Raising a lower bound a few Pauli strings at a time: 4 electrons in 4 orbitals of the molecule C1CSCO1 with its C2–H8 and C2–H9 bonds stretched to 2.30 Å, in a state of higher spin

The molecule C₃H₆OS (SMILES C1CSCO1, with its heavy atoms numbered from the left), with its C2–H8 and C2–H9 bonds stretched from 1.09 to 2.30 Å. Bond lengths in Å: C1–C2 1.53. We keep 4 electrons in 4 localized RHF/6-31G* orbitals, and freeze the other 44. Filled in the mean field: 1 = σ(C1–C2), 2 = σ(H8–C2–H9). Empty: 3 = σ*(H8–C2–H9), 4 = σ*(C1–C2).

Here we take a higher spin than the mean field has, and keep the same orbitals and geometry.

With 3 up and 1 down electron there are 16 determinants, which fit in 4 qubits. Qubits 1 and 2 say which orbital has no up electron, as 00, 10, 01 or 11 for orbitals 1 to 4, and qubits 3 and 4 say which holds the down electron. In Pauli strings, with rounded coefficients in millihartree and without its constant or any very small terms, H is defined as this sum:
−17 X1 + 199 Z1 − 2 X2 + 259 Z2 − 17 X3 − 184 Z3 + 4 X4 − 252 Z4 − 10 X1X2 + 22 X1Z2 + 15 Y1Y2 − 3 Z1X2 − 8 Z1Z2 + 6 X1X3 − 5 Z1Z3 − 3 X1X4 − 2 Z1Z4 + 3 X2X3 − 2 Z2Z3 − 5 X2X4 − 7 Z2Z4 + 10 X3X4 + 21 X3Z4 − 3 Y3Y4 + 5 Z3X4 + 29 Z3Z4 − 2 X1X2Z3 − 2 X1X2Z4 − 10 X1Y3Y4 + 2 X1Z3Z4 − 10 Y1Y2X3 + 5 Y1Y2Z3 − 2 Y1Y2Z4 − 2 Z1Z2X3 − 4 Z1Z2Z3 − 3 Z1X2X4 − 16 Z1Z2X4 − 5 Z1Z2Z4 + 2 Z1X3X4 − 5 Z1Y3Y4 − 4 Z1Z3Z4 − 3 X2Z3X4 − 16 X2Z3Z4 + 2 Z2X3X4 + 2 Z2Y3Y4 − 5 Z2Z3Z4 + 66 X1X2X3X4 − 9 X1X2X3Z4 − 9 X1X2Y3Y4 + 12 X1X2Z3Z4 − 9 X1Z2X3X4 + 5 X1Z2X3Z4 + 3 X1Z2Z3X4 − 2 X1Z2Z3Z4 − 9 Y1Y2X3X4 + 66 Y1Y2Y3Y4 − 13 Y1Y2Z3Z4 − 3 Z1X2X3Z4 − 5 Z1X2Z3X4 − 14 Z1X2Z3Z4 − 12 Z1Z2X3X4 + 2 Z1Z2X3Z4 + 13 Z1Z2Y3Y4 − 14 Z1Z2Z3X4 − 109 Z1Z2Z3Z4

E₀ is the lowest eigenvalue of this H. Its energy is linear in the moments, the expectation values of Pauli strings. As H is real, we can take the state to be real, so that strings with an odd number of Y's have moment zero. Minimizing ⟨H⟩ over all values of the moments that meet a chosen set of necessary conditions is a semidefinite program, and gives a lower bound (the moment or sum-of-squares hierarchy, or bootstrap).

The conditions that we impose are:
- Box bounds: every moment is within ±1.
- The square O†O has ⟨O†O⟩ ≥ 0 for every real combination O of the operators in a chosen basis, so that their moment matrix ⟨A†B⟩ is positive semidefinite. The basis can hold 1 and any string on one or two qubits, times i if it has an odd number of Y's. Products follow from X² = Y² = Z² = 1, XY = iZ, YZ = iX and ZX = iY. A moment enters the program when it first appears in H or in a condition, so a larger basis can bring new unknowns. So we test a candidate on the known part of its matrix, leaving out the operators whose products with it are new moments.

This H is small enough to diagonalize, so we do that first. To make a trial state, we take the main kets of the exact lowest state, and optimize and round their amplitudes. This trial state, which we don't normalize, gives an upper bound. Its kets give the qubits in order, with Z = 1 on 0 and Z = −1 on 1.
ψ = 200|1100⟩ − 17|0011⟩ + 11|0100⟩ + 7|1101⟩ + 4|1111⟩ − 3|0111⟩ − |1010⟩
Its energy is U ≈ −982.044. By the gap we mean U minus the lower bound, and by a gain or loss a rise or fall of the lower bound. We also use E₀ to judge our progress and decide when to stop.

We start with these operators in the basis:
Basis: 1, X1, Z1, X2, Z2, X3, Z3, X4, Z4
The bound is then −1396.

At each step we look for single operators or small groups that would rule out the current minimizer, and shortlist them, mainly by cheap estimates that use ψ. We try each candidate by solving again, and keep the one that raises the bound most per operator. Those that we show or work through are picked afterwards: the winner, and a sample that favours large gains and violations. Choices are made before rounding, and ties or very near ties are broken arbitrarily. Gains, losses and computed bounds follow from the rounded gaps, so a very small gain or loss shows as zero. Moments, matrix entries, weights and other diagnostics are each rounded from unrounded values, so they can disagree in the last digits, or show as zero when small. Numbers are computed in floating point unless they are called proved. Proved bounds are rounded outwards, and the windows between them come from the printed numbers. By the minimizer we mean the optimal moments, taken near their analytic centre if they aren't unique.

The dual solution is a certificate: it writes ⟨H⟩ as the bound plus nonnegative terms, such as weighted squares. A term's slack is its value in ψ, so the slacks add up to the gap and show where the bound, or ψ, falls short. In a tight certificate, an operator's square can therefore have a large weight only if the operator nearly annihilates ψ. A certificate's split into squares isn't unique, so squares that we quote in different places can come from different splits.

Step 1. The gap is 414. We try 51 candidates, and show 11.
Terms with most slack, taking at most one from each block: 66(1 + ⟨X1X2X3X4⟩) has 55; 66(1 + ⟨Y1Y2Y3Y4⟩) has 55; the square of X3 + 0.88 X4 + 0.88 X1 + 0.67 Z2 + … with weight 5.5 has 17.
(a) The minimizer has ⟨Z2Z3Z4⟩ = 1 (−0.98 in ψ), ⟨Z3⟩ = 1.00 and ⟨Z2Z4⟩ = −1.00. For O = Z2 + Z4 − Z3Z4,
⟨O†O⟩ = 3 + 2⟨Z2Z4⟩ − 2⟨Z2Z3Z4⟩ − 2⟨Z3⟩ = 3.00 − 2.00 − 2.00 − 2.00 = −3.00, against 1.0 in ψ.
Adding Z3Z4 would constrain ⟨X2Z3Z4⟩, ⟨Z2Z3Z4⟩, ⟨Z1Z3Z4⟩ and ⟨X1Z3Z4⟩, whose box-bound terms have slack 16 + 10 + 8 + 2 = 36. It gains 38.
(b) The minimizer has ⟨Z1X2X4⟩ = 1 (0.00 in ψ; coefficient −3 in ⟨H⟩, counting every term with this moment), ⟨X2X4⟩ = 1.00 (0.00 in ψ; coefficient −5 in ⟨H⟩) and ⟨Z1⟩ = −0.98. For O = X2 − X4 − Z1X4,
⟨O†O⟩ = 3 − 2⟨X2X4⟩ − 2⟨Z1X2X4⟩ + 2⟨Z1⟩ = 3.00 − 2.00 − 2.00 − 1.96 = −2.96, against 1.0 in ψ.
Adding Z1X4 would bring in the new moment ⟨Z1Z3X4⟩, and constrain ⟨Z1Z2X4⟩, ⟨Z1X2X4⟩ and ⟨Z1X3X4⟩, whose box-bound terms have slack 15 + 3 + 2 = 20. It gains 35.
Gains from other candidates: iY1 → 19; iY3 → 20; iX1Y2 → 29; Z1X2 → 19; iY1Z3 and iY2Z4 → 38; Z1Z3, X2X4 and X2Z4 → 59; X2X4 → 17; iY2Z4 → 16; Z2X4 → 32.
We keep Z3Z4. To see why Z3Z4 and the constant go together, note that Z3Z4|1100⟩ = |1100⟩. So this ket of ψ is annihilated by Z3Z4 − 1. Its square averages to 0.005 in ψ, against 1.0 for Z3Z4 alone. The new certificate has Z3Z4 in the square of Z3Z4 − 0.49 X3 − 0.35 X2 − 1.61 + …, with weight 23, and its cross terms with Z3Z4 supply all of the coefficient −16 of ⟨X2Z3Z4⟩ in ⟨H⟩.

Step 2. The gap is 376. We try 50 candidates, and show 12.
(a) The minimizer has ⟨X3X4⟩ = −1.00 (0.04 in ψ; coefficient 10 in ⟨H⟩), ⟨Y1Y2Z3Z4⟩ = 1 (0.00 in ψ; coefficient −13 in ⟨H⟩), ⟨X1X2⟩ = 0.98 (0.00 in ψ; coefficient −10 in ⟨H⟩), ⟨Y1Y2Y3Y4⟩ = −1, ⟨Z1Z2Y3Y4⟩ = −1 and ⟨Z1Z2Z3Z4⟩ = 1. For O = Y1Y2 + Z1Z2 + Y3Y4 − Z3Z4,
⟨O†O⟩ = 4 − 2⟨X1X2⟩ + 2⟨Y1Y2Y3Y4⟩ − 2⟨Y1Y2Z3Z4⟩ + 2⟨Z1Z2Y3Y4⟩ − 2⟨Z1Z2Z3Z4⟩ + 2⟨X3X4⟩ = 4.00 (diagonal) − 11.96 (cross terms) = −7.96, against 1.7 in ψ.
Adding Y1Y2, Z1Z2 and Y3Y4 would bring in the new moments ⟨Y1Y2X4⟩ and ⟨X2Y3Y4⟩, and constrain ⟨Y1Y2Y3Y4⟩, ⟨Y1Y2⟩, ⟨Z1Z2X4⟩, ⟨Y1Y2Z3Z4⟩ and 10 more, whose box-bound terms have slack 55 + 15 + 15 + 13 + 52 = 150. They gain 123, and separately they gain 40, 23 and 28.
(b) The minimizer has ⟨X2X3⟩ = −0.99 (−0.01 in ψ; coefficient 3 in ⟨H⟩) and ⟨Z2Z4⟩ = −1.00. For O = X2 + 0.7 X3 − 0.7 iY2Z4,
⟨O†O⟩ = 1.98 + 1.4⟨X2X3⟩ + 1.4⟨Z2Z4⟩ = 1.98 − 1.39 − 1.40 = −0.81, against 0.57 in ψ.
Adding iY2Z4 would bring in the new moment ⟨Y2Y4⟩. It gains 15.
Gains from other candidates: iY2 → 17; iY4 → 17; X1X2, Z1Z2 and Y3Y4 → 104; Y1Y2 → 40; Z1X2 → 33; iY1Z4 → 16; iX2Y3 → 9; X2X4 → 17; iY3X4 → 16; Y3Y4 → 28.
We keep Y1Y2, Z1Z2 and Y3Y4. The new certificate has Y1Y2 in the square of Y1Y2 + 0.99 Y3Y4 + 0.24 Z2 + 0.23 + …, with weight 33, and its cross terms with Y1Y2 supply all of the coefficient 15 of ⟨Y1Y2⟩ in ⟨H⟩.

Step 3. The gap is 252.9. We try 50 candidates, and show 12.
Terms with most slack: the square of Y3Y4 + Y1Y2 − 0.27 Z3Z4 + 0.21 Z1Z2 + … with weight 33 has 57; 66(1 + ⟨X1X2X3X4⟩) has 55; 14(1 − ⟨Z1X2Z3Z4⟩) has 14.
(a) The minimizer has ⟨Z1X2X4⟩ = 1 (0.00 in ψ; coefficient −3 in ⟨H⟩), ⟨X2Z3X4⟩ = 1 (0.00 in ψ; coefficient −3 in ⟨H⟩) and ⟨Z1Z3⟩ = −0.99. For O = Z1 + Z3 − X2X4,
⟨O†O⟩ = 3 + 2⟨Z1Z3⟩ − 2⟨Z1X2X4⟩ − 2⟨X2Z3X4⟩ = 3.00 − 1.98 − 2.00 − 2.00 = −2.98, against 1.0 in ψ.
Adding X2X4 would bring in the new moments ⟨X1X2X4⟩ and ⟨X2X3X4⟩, and constrain ⟨Z1X2X4⟩ and ⟨X2Z3X4⟩, whose box-bound terms have slack 3 + 3 = 6. It gains 7.9.
(b) The minimizer has ⟨Y1Y2Y3Y4⟩ = −1.00 (−0.17 in ψ; coefficient 66 in ⟨H⟩) and ⟨Z3⟩ = 1.00. For O = Y3Y4 + 0.7 Y1Y2 − 0.7 iX3Y4,
⟨O†O⟩ = 1.98 + 1.4⟨Y1Y2Y3Y4⟩ − 1.4⟨Z3⟩ = 1.98 − 1.40 − 1.40 = −0.82, against 0.37 in ψ.
Adding iX3Y4 gains 51.0.
Gains from other candidates: iY1 → 4.6; X1X2 → 16.2; iX1Y2 → 49.5; iY1X2 → 50.8; iZ1Y2 → 4.6; X1Z3 and X2Z4 → 21.4; X1Z4 → 2.1; Z1X4 → 7.2; iY2Z3 → 2.9; iY3X4 → 50.1.
We keep iX3Y4. Note that iX3Y4|1100⟩ = Y3Y4|1100⟩. So this ket of ψ is annihilated by iX3Y4 − Y3Y4. Its square averages to 0.031 in ψ, against 1.0 for iX3Y4 alone. The new certificate has iX3Y4 in the square of Y3Y4 − 0.94 iX3Y4 + 0.36 Y1Y2 − 0.15 X3 + …, with weight 91.

Step 4. The gap is 201.9. We try 50 candidates, and show 8.
(a) The minimizer has ⟨Z1X2X4⟩ = 1 (0.00 in ψ; coefficient −3 in ⟨H⟩), ⟨X2X4⟩ = 0.66 (0.00 in ψ; coefficient −5 in ⟨H⟩) and ⟨Z1⟩ = −0.98. For O = Z1X2 + 0.9 X2 − 0.9 X4,
⟨O†O⟩ = 2.62 + 1.8⟨Z1⟩ − 1.8⟨Z1X2X4⟩ − 1.62⟨X2X4⟩ = 2.62 − 1.76 − 1.80 − 1.07 = −2.01, against 0.86 in ψ.
Adding Z1X2 would bring in 4 new moments, and constrain ⟨Z1X2Z3Z4⟩ and ⟨Z1X2X4⟩, whose box-bound terms have slack 14 + 3 = 17. It gains 20.3.
(b) The minimizer has ⟨Z1Z2X3X4⟩ = 1 (0.04 in ψ; coefficient −12 in ⟨H⟩), ⟨Y1Y2X3X4⟩ = 1 (0.17 in ψ; coefficient −9 in ⟨H⟩), ⟨Z4⟩ = 1.00 and ⟨X1X2⟩ = 0.01. For O = X3X4 − 0.6 Y1Y2 − 0.6 Z1Z2 + 0.6 iX3Y4,
⟨O†O⟩ = 2.08 − 1.2⟨Y1Y2X3X4⟩ − 1.2⟨Z1Z2X3X4⟩ − 1.2⟨Z4⟩ − 0.72⟨X1X2⟩ = 2.08 − 1.20 − 1.20 − 1.20 − 0.01 = −1.53, against 0.65 in ψ.
Adding X3X4 would bring in the new moments ⟨X1X3X4⟩ and ⟨X2X3X4⟩, and constrain ⟨Z1Z2X3X4⟩, ⟨Y1Y2X3X4⟩, ⟨Z2X3X4⟩ and ⟨Z1X3X4⟩, whose box-bound terms have slack 12 + 7 + 2 + 2 = 23. It gains 24.9.
Gains from other candidates: iY4 → 3.5; X1X2 → 22.4; iZ1Y2 → 5.4; iY2Z3 → 2.3; X2X4 → 7.1; iZ3Y4 → 2.6.
We keep X3X4. Note that X3X4|1100⟩ = −iX3Y4|1100⟩. So this ket of ψ is annihilated by X3X4 + iX3Y4. Its square averages to 0.036 in ψ, against 1.0 for X3X4 alone. The new certificate has X3X4 in the square of iX3Y4 + 0.75 X3X4 + 0.44 Z3Z4 − 0.08 Z1Z2 + …, with weight 96, and its cross terms with X3X4 supply all of the coefficient −12 of ⟨Z1Z2X3X4⟩ in ⟨H⟩.

Step 5. The gap is 177.0. We try 50 candidates, and show 11.
Terms with most slack: 66(1 + ⟨X1X2X3X4⟩) has 55; 14(1 − ⟨Z1X2Z3Z4⟩) has 14.
(a) The minimizer has ⟨X3Z4⟩ = −0.19 (0.00 in ψ; coefficient 21 in ⟨H⟩), ⟨Z1X3⟩ = −0.04, ⟨Z1Z3⟩ = −0.97 and ⟨Z1Z4⟩ = −0.97. For O = X3 + Z4 + 0.9 Z1 − 0.9 iZ1Y3,
⟨O†O⟩ = 3.62 + 2⟨X3Z4⟩ + 1.8⟨Z1X3⟩ + 1.8⟨Z1Z3⟩ + 1.8⟨Z1Z4⟩ = 3.62 − 0.38 − 0.07 − 1.75 − 1.75 = −0.33, against 0.044 in ψ.
Adding iZ1Y3 would bring in 4 new moments. It gains 2.6.
(b) The minimizer has ⟨X1X2Z3⟩ = 1 (0.00 in ψ; coefficient −2 in ⟨H⟩), ⟨X1X2Z3Z4⟩ = −1 (0.00 in ψ; coefficient 12 in ⟨H⟩) and ⟨Z4⟩ = 1.00. For O = Z3 − X1X2 − Z3Z4,
⟨O†O⟩ = 3 − 2⟨X1X2Z3⟩ − 2⟨Z4⟩ + 2⟨X1X2Z3Z4⟩ = 3.00 − 2.00 − 2.00 − 2.00 = −3.00, against 1.0 in ψ.
Adding X1X2 would bring in the new moments ⟨X1X2X3⟩ and ⟨X1X2X4⟩, and constrain ⟨X1X2X3X4⟩, ⟨X1X2Z3Z4⟩, ⟨X1X2Y3Y4⟩, ⟨X1X2Z3⟩ and ⟨X1X2Z4⟩, whose box-bound terms have slack 55 + 12 + 7 + 2 + 2 = 78. It gains 76.4.
Gains from other candidates: iY3 → 5.5; iY1X2 → 10.8; Z1X2 → 20.3; Z1X3 → 4.5; Z1Z3 and Z2X4 → 16.4; X1X4 → 3.3; iX2Y3 → 3.3; X2X4 → 7.7; X3Z4 → 2.4.
We keep X1X2. Note that X1X2|1100⟩ = −Y1Y2|1100⟩. So this ket of ψ is annihilated by X1X2 + Y1Y2. Its square averages to 0.013 in ψ, against 1.0 for X1X2 alone. The new certificate has X1X2 in the square of iX3Y4 + 0.94 X3X4 + 0.59 X1X2 + 0.26 Y1Y2 + …, with weight 59, and its cross terms with X1X2 supply all of the coefficient 66 of ⟨X1X2X3X4⟩ in ⟨H⟩.

Step 6. The gap is 100.6. We try 50 candidates, and show 7.
Terms with most slack: 14(1 − ⟨Z1X2Z3Z4⟩) has 14; 14(1 − ⟨Z1Z2Z3X4⟩) has 13.
(a) The minimizer has ⟨Z1X2X4⟩ = 1 (0.00 in ψ; coefficient −3 in ⟨H⟩), ⟨X2Z3X4⟩ = 1 (0.00 in ψ; coefficient −3 in ⟨H⟩) and ⟨Z1Z3⟩ = −0.93. For O = Z1 + Z3 − X2X4,
⟨O†O⟩ = 3 + 2⟨Z1Z3⟩ − 2⟨Z1X2X4⟩ − 2⟨X2Z3X4⟩ = 3.00 − 1.86 − 2.00 − 2.00 = −2.86, against 1.0 in ψ.
Adding X2X4 would bring in the new moment ⟨X2X3Z4⟩, and constrain ⟨Z1X2X4⟩ and ⟨X2Z3X4⟩, whose box-bound terms have slack 3 + 3 = 6. It gains 10.0.
(b) The minimizer has ⟨Y1Y2X4⟩ = 0.58 (0.00 in ψ; coefficient 0 in ⟨H⟩) and ⟨Z2⟩ = −1.00. For O = Y1Y2 + 0.9 iY1X2 − 0.5 X4,
⟨O†O⟩ = 2.06 + 1.8⟨Z2⟩ − ⟨Y1Y2X4⟩ = 2.06 − 1.80 − 0.58 = −0.32, against 0.29 in ψ.
Adding iY1X2 would bring in the new moment ⟨Y1X2X3Y4⟩. It gains 16.3.
Gains from other candidates: Z1X2 → 19.4; iZ1Y3 → 4.1; Z2X4 → 3.3; X3Z4 → 14.0; iY3Z4 → 6.8.
We keep Z1X2. Note that Z1X2|1100⟩ = −X2|1100⟩. So this ket of ψ is annihilated by Z1X2 + X2. Its square averages to 0.041 in ψ, against 1.0 for Z1X2 alone. The new certificate has Z1X2 in the square of Z2 − 0.66 Z1 − 0.63 Z1X2 − 0.56 X2 + 0.17 Z3Z4 + …, with weight 65, and its cross terms with Z1X2 supply all of the coefficient −14 of ⟨Z1X2Z3Z4⟩ in ⟨H⟩.

Step 7. The gap is 81.2. We try 50 candidates, and show 9.
(a) The minimizer has ⟨Z1X2Z3X4⟩ = 1 (0.00 in ψ; coefficient −5 in ⟨H⟩), ⟨X2Z3X4⟩ = 1 (0.00 in ψ; coefficient −3 in ⟨H⟩) and ⟨Z1⟩ = −0.99. For O = X2 + Z1X2 − Z3X4,
⟨O†O⟩ = 3 + 2⟨Z1⟩ − 2⟨X2Z3X4⟩ − 2⟨Z1X2Z3X4⟩ = 3.00 − 1.98 − 2.00 − 2.00 = −2.98, against 1.0 in ψ.
Adding Z3X4 would bring in 5 new moments, and constrain ⟨Z1Z2Z3X4⟩, ⟨Z1X2Z3X4⟩ and ⟨X2Z3X4⟩, whose box-bound terms have slack 13 + 5 + 3 = 21. It gains 24.1.
(b) The minimizer has ⟨X2X3⟩ = −0.79 (−0.01 in ψ; coefficient 3 in ⟨H⟩) and ⟨Z3⟩ = 0.93. For O = X3 + 0.8 iY3 + 0.6 X2,
⟨O†O⟩ = 2 − 1.6⟨Z3⟩ + 1.2⟨X2X3⟩ = 2.00 − 1.49 − 0.95 = −0.44, against 0.41 in ψ.
Adding iY3 gains 8.4.
Gains from other candidates: iY2 → 2.8; Z1Z3, X2X4 and iX2Y4 → 13.0; X1X4 → 4.4; Z1X4 → 3.3; X2Z3 → 3.2; iY2X4 → 0.5; X3Z4 → 16.7.
We keep Z3X4. The new certificate has Z3X4 in the square of Y3Y4 + 0.77 X3X4 + 0.72 Z3Z4 − 0.64 Z1Z2 + 0.49 Z3X4 + …, with weight 22, and its cross terms with Z3X4 supply all of the coefficient −14 of ⟨Z1Z2Z3X4⟩ in ⟨H⟩.

In tables, O combines the new operators, and perhaps some already in the basis, so that its square has a negative average at the minimizer.

Step 8. The gap is 57.1. We try 50 candidates, and show 10.
The off-diagonal moments that lower the minimizer's energy most, relative to ψ, are ⟨X1X2X3X4⟩ = −0.33 (−0.17 in ψ; coefficient 66 in ⟨H⟩), ⟨Y1Y2Y3Y4⟩ = −0.31 (−0.17 in ψ; coefficient 66 in ⟨H⟩), ⟨X1X2X3Z4⟩ = 1 (0.01 in ψ; coefficient −9 in ⟨H⟩) and ⟨X1Z2X3X4⟩ = 1 (0.03 in ψ; coefficient −9 in ⟨H⟩).
add | O | ⟨O†O⟩ | in ψ | gain
iY2 | X2 − 0.8 iY2 + 0.6 X3 | −0.44 | 0.41 | 1.5
iX1Y2 | X1X2 + 0.9 X3 − 0.9 iX1Y2 + 0.5 X1 + 0.5 X2 | −0.59 | 1.3 | 13.4
X1Z2 | X1Z2 − 0.6 X3X4 + 0.6 Z3X4 − 0.6 Z3Z4 | −1.5 | 2.2 | 11.7
X1Z2, X1Z4, X3Z4 | X1Z2 + 0.8 X3Z4 + 0.7 X1Z4 + 0.5 Z3X4 | −2.3 | 0.95 | 35.3
iX1Y3 | Z3 − 0.8 Z4 + 0.5 iX1Y3 | −0.31 | 0.29 | 1.4
iY1X3 | Z1 − 0.8 Z2 + 0.7 iY1X3 + 0.4 X1X2 | −0.54 | 0.69 | 4.9
iY2Z3 | Z2 + Z3Z4 + 0.9 Z1X2 + 0.9 iY2Z3 | −0.11 | 0.067 | 0.6
X2X4 | X3X4 + 0.8 Y3Y4 + 0.6 X2X4 | −0.39 | 0.39 | 1.2
X3Z4 | X3Z4 − 0.7 X3 − 0.7 X1X2 + 0.6 Z1Z2 | −2.0 | 1.0 | 13.9
iY3X4 | X3 + iY3X4 − Y3Y4 + 0.6 X1 + 0.6 X1X2 + 0.5 X2 | −0.22 | 1.7 | 2.5
We keep X3Z4.

Step 9. The gap is 43.2. We try 49 candidates, and show 10.
(a) The minimizer has ⟨Y1Y2Y3Y4⟩ = −0.35 (−0.17 in ψ; coefficient 66 in ⟨H⟩) and ⟨Z2⟩ = −0.999. For O = Y1Y2 + 0.9 iY1X2 + 0.3 Y3Y4,
⟨O†O⟩ = 1.9 + 1.8⟨Z2⟩ + 0.6⟨Y1Y2Y3Y4⟩ = 1.900 − 1.798 − 0.210 = −0.108, against 0.025 in ψ.
Adding iY1X2 would bring in the new moment ⟨Y1X2X3Y4⟩. It gains 11.9.
(b) The minimizer has ⟨X1Z2X3Z4⟩ = −1 (0.00 in ψ; coefficient 5 in ⟨H⟩) and ⟨X1X3Z4⟩ = −0.68 (0.00 in ψ; coefficient 0 in ⟨H⟩). For O = X1Z2 + 0.9 X1 + 0.9 X3Z4,
⟨O†O⟩ = 2.62 + 1.8⟨Z2⟩ + 1.8⟨X1Z2X3Z4⟩ + 1.62⟨X1X3Z4⟩ = 2.62 − 1.80 − 1.80 − 1.10 = −2.08, against 0.85 in ψ.
Adding X1Z2 would bring in 5 new moments, and constrain ⟨X1Z2X3X4⟩, ⟨X1Z2X3Z4⟩, ⟨X1Z2Z3X4⟩ and ⟨X1Z2Z3Z4⟩, whose box-bound terms have slack 8.8 + 5.0 + 3.0 + 2.2 = 19.0. It gains 18.6.
Gains from other candidates: iZ1Y2 → 2.9; iX1Y3 → 2.5; Z1X3 → 3.5; X2X3 → 6.0; X2Z3 → 2.7; iY2X3 → 1.9; X2X4 → 2.5; iY2X4 → 0.1.
We keep X1Z2.

Step 10. The gap is 24.59. We try 48 candidates, and show 7.
Terms with most slack: the square of iX3Y4 − 0.53 Y3Y4 + 0.52 X3X4 − 0.42 + … with weight 124 has 9.
Off the diagonal, the energy is lowered most by ⟨X1X2X3X4⟩ = −0.34 (−0.17 in ψ; coefficient 66 in ⟨H⟩), ⟨Y1Y2Y3Y4⟩ = −0.33 (−0.17 in ψ; coefficient 66 in ⟨H⟩) and ⟨Z1X2X3Z4⟩ = 0.96 (0.01 in ψ; coefficient −3 in ⟨H⟩).
add | O | ⟨O†O⟩ | in ψ | gain
iY3 | X3Z4 + 0.7 X2 + 0.7 iY3 | −0.76 | 0.57 | 5.29
iX1Y2 | iX1Y2 + Y1Y2 − 0.8 X3 − 0.7 X2 | −0.24 | 1.0 | 12.60
iZ1Y2 | X2 + 0.7 iZ1Y2 + 0.7 X3Z4 | −0.77 | 0.58 | 5.07
X1X4 | Z3 − 0.7 Z4 − 0.7 X1X4 | −0.71 | 0.58 | 3.39
X2X3 | Z4 − 0.7 Z3 + 0.7 X2X3 | −0.76 | 0.57 | 5.06
Y2Y3, Z2Z3 | Z2Z3 + 0.7 Z3 − 0.7 Y2Y3 | −0.73 | 0.59 | 4.13
iY3Z4 | X3 + 0.7 X2 + 0.7 iY3Z4 | −0.72 | 0.57 | 5.63
We keep iX1Y2. The new certificate has iX1Y2 in the square of iX1Y2 − 0.56 X1X2 + 0.46 Y1Y2 + 0.1 Y3Y4 + …, with weight 193.

Step 11. The gap is 11.99. We try 45 candidates, and show 10.
Terms with most slack: the square of X1 − 0.91 Y1Y2 − 0.9 X1X2 − 1.26 + … with weight 4.0 has 5.3.
Off the diagonal, the energy is lowered most by ⟨Z1X2X3Z4⟩ = 0.96 (0.01 in ψ; coefficient −3 in ⟨H⟩), ⟨X2X3⟩ = −0.90 (−0.01 in ψ; coefficient 3 in ⟨H⟩) and ⟨X1Z2Z3X4⟩ = −0.85 (0.00 in ψ; coefficient 3 in ⟨H⟩).
add | O | ⟨O†O⟩ | in ψ | gain
iY3 | X3Z4 + 0.7 iY3 − 0.7 Z1X2 | −0.75 | 0.57 | 5.18
iY1Z2 | X1Z2 − 0.8 iY1Z2 + 0.7 Z3X4 | −0.63 | 0.56 | 4.02
X1X3 | X1X2 + 0.7 Y1Y2 + 0.7 X1X3 | −0.67 | 0.58 | 5.18
X1Z3 | X1 − 0.9 X1Z3 + 0.8 X3 − 0.7 Z1X2 | −0.27 | 1.2 | 0.76
Z1X4 | Z3X4 + 0.7 X1Z2 + 0.7 Z1X4 | −0.51 | 0.58 | 2.55
X2X3 | Z4 − 0.7 Z3 + 0.7 X2X3 | −0.75 | 0.57 | 4.71
iY2X3 | Z1Z2 − 0.7 iY2X3 − 0.7 | −0.69 | 0.58 | 4.47
X2X4 | iX3Y4 − 0.9 X2X4 + 0.6 iX1Y2 − 0.6 Y3Y4 | −1.4 | 1.1 | 5.03
iY2X4 | X1X2 + 0.8 Y1Y2 − 0.6 iY2X4 | −0.52 | 0.41 | 1.81
iY3Z4 | X3Z4 − 0.7 Z1X2 + 0.7 iY3Z4 | −0.73 | 0.59 | 5.26
We keep iY3Z4.

Steps 12 to 14, showing only what we keep:
step | gap | add | O | ⟨O†O⟩ | in ψ | gain
12 | 6.73 | iZ3Y4 | X4 + 0.8 iZ3Y4 + 0.6 X1Z2 | −0.44 | 0.40 | 3.41
13 | 3.32 | iY1Z2 | Z1Z2 − 0.9 X1 − 0.9 iY1Z2 − 0.9 Z3Z4 | −0.24 | 0.017 | 1.53
14 | 1.791 | Z2Z4 | Z2 − Z4 − Z2Z4 + 1 | −0.13 | 0.11 | 0.455

With 16 operators added, the bound is −983.380 and the gap is 1.336. We stop here to keep the program small.

Putting every allowed operator into the basis would leave a gap of 0.127.

A cheaper search takes the candidate with the highest score per operator at each step, without trying the others. Let −v be the lowest eigenvalue that the candidate's block would have at the minimizer, and s the average in ψ of that eigenvector's square. From the same start, each score picks up to 13 operators, and stops sooner if it finds no candidate that fits. These are its picks, and the gap after each:
By the violation v: Z3Z4 → 376; Y1Y2 → 336; Y3Y4 → 297.8; Z1Z2 → 252.9; X1X2 → 236.7; X2X4 → 228.3; X3X4 → 211.4; X1Z2 → 200.5; X3Z4 → 179.6; Z1X2 → 162.2; Z3X4 → 142.0; X1X3 → 140.2; iX3Y4 → 17.58.
By the relative violation v/(v + s): Z1Z4 → 400; Z2Z3 → 389; iZ2Y4 → 360; iY2Z4 → 336; Z2X3 → 328; X1Z3 → 320; X2Z4 → 301; X3Z4 → 299.2; iY1Z2 → 282.9; iY1Z3 → 269.0; Z2Z4 → 266.7; iY2 → 261.7; Z1Z3 → 247.4.
By their product v²/(v + s): Z3Z4 → 376; Y1Y2 → 336; X1X2 → 307; X3X4 → 285.5; Y3Y4 → 265.8; Z1Z2 → 220.6; Z1X2 → 200.9; Z3X4 → 178.7; X1Z2 → 167.2; X3Z4 → 149.6; X2X3 → 144.0; X1X4 → 140.2; iY3X4 → 17.40.
The search above left 6.73 after 13 operators.

The sum-of-squares certificate for the conditions that we chose, rounded to rational numbers and verified in exact arithmetic, proves E₀ ≥ −983.380. These are some of its main squares:
weight | operator | slack
206 | iX1Y2 − 0.58 X1X2 + 0.44 Y1Y2 − 0.14 X1 + … | 0.10
205 | iX3Y4 + 0.59 X3X4 − 0.41 Y3Y4 + 0.13 X3 + … | 0.12
77 | Z1Z2 − 0.69 Z3Z4 + 0.16 X2 + 0.15 Z1X2 + … | 0.15
24 | iY1Z2 + 0.92 X1 − 0.09 Z2 − 0.13 + … | 0.08
23 | X1X2 + Y1Y2 + 0.64 X3X4 + 0.64 Y3Y4 + … | 0.08
22 | iY3Z4 + 0.66 Y3Y4 + 0.62 X3 + 0.61 X3X4 + … | 0.41

With the trial state, we have proved −983.380 ≤ E₀ ≤ −982.044, a window of 1.336. Our earlier diagonalization gave E₀ ≈ −982.171, so the lower bound is off by 1.209 and the upper by 0.127.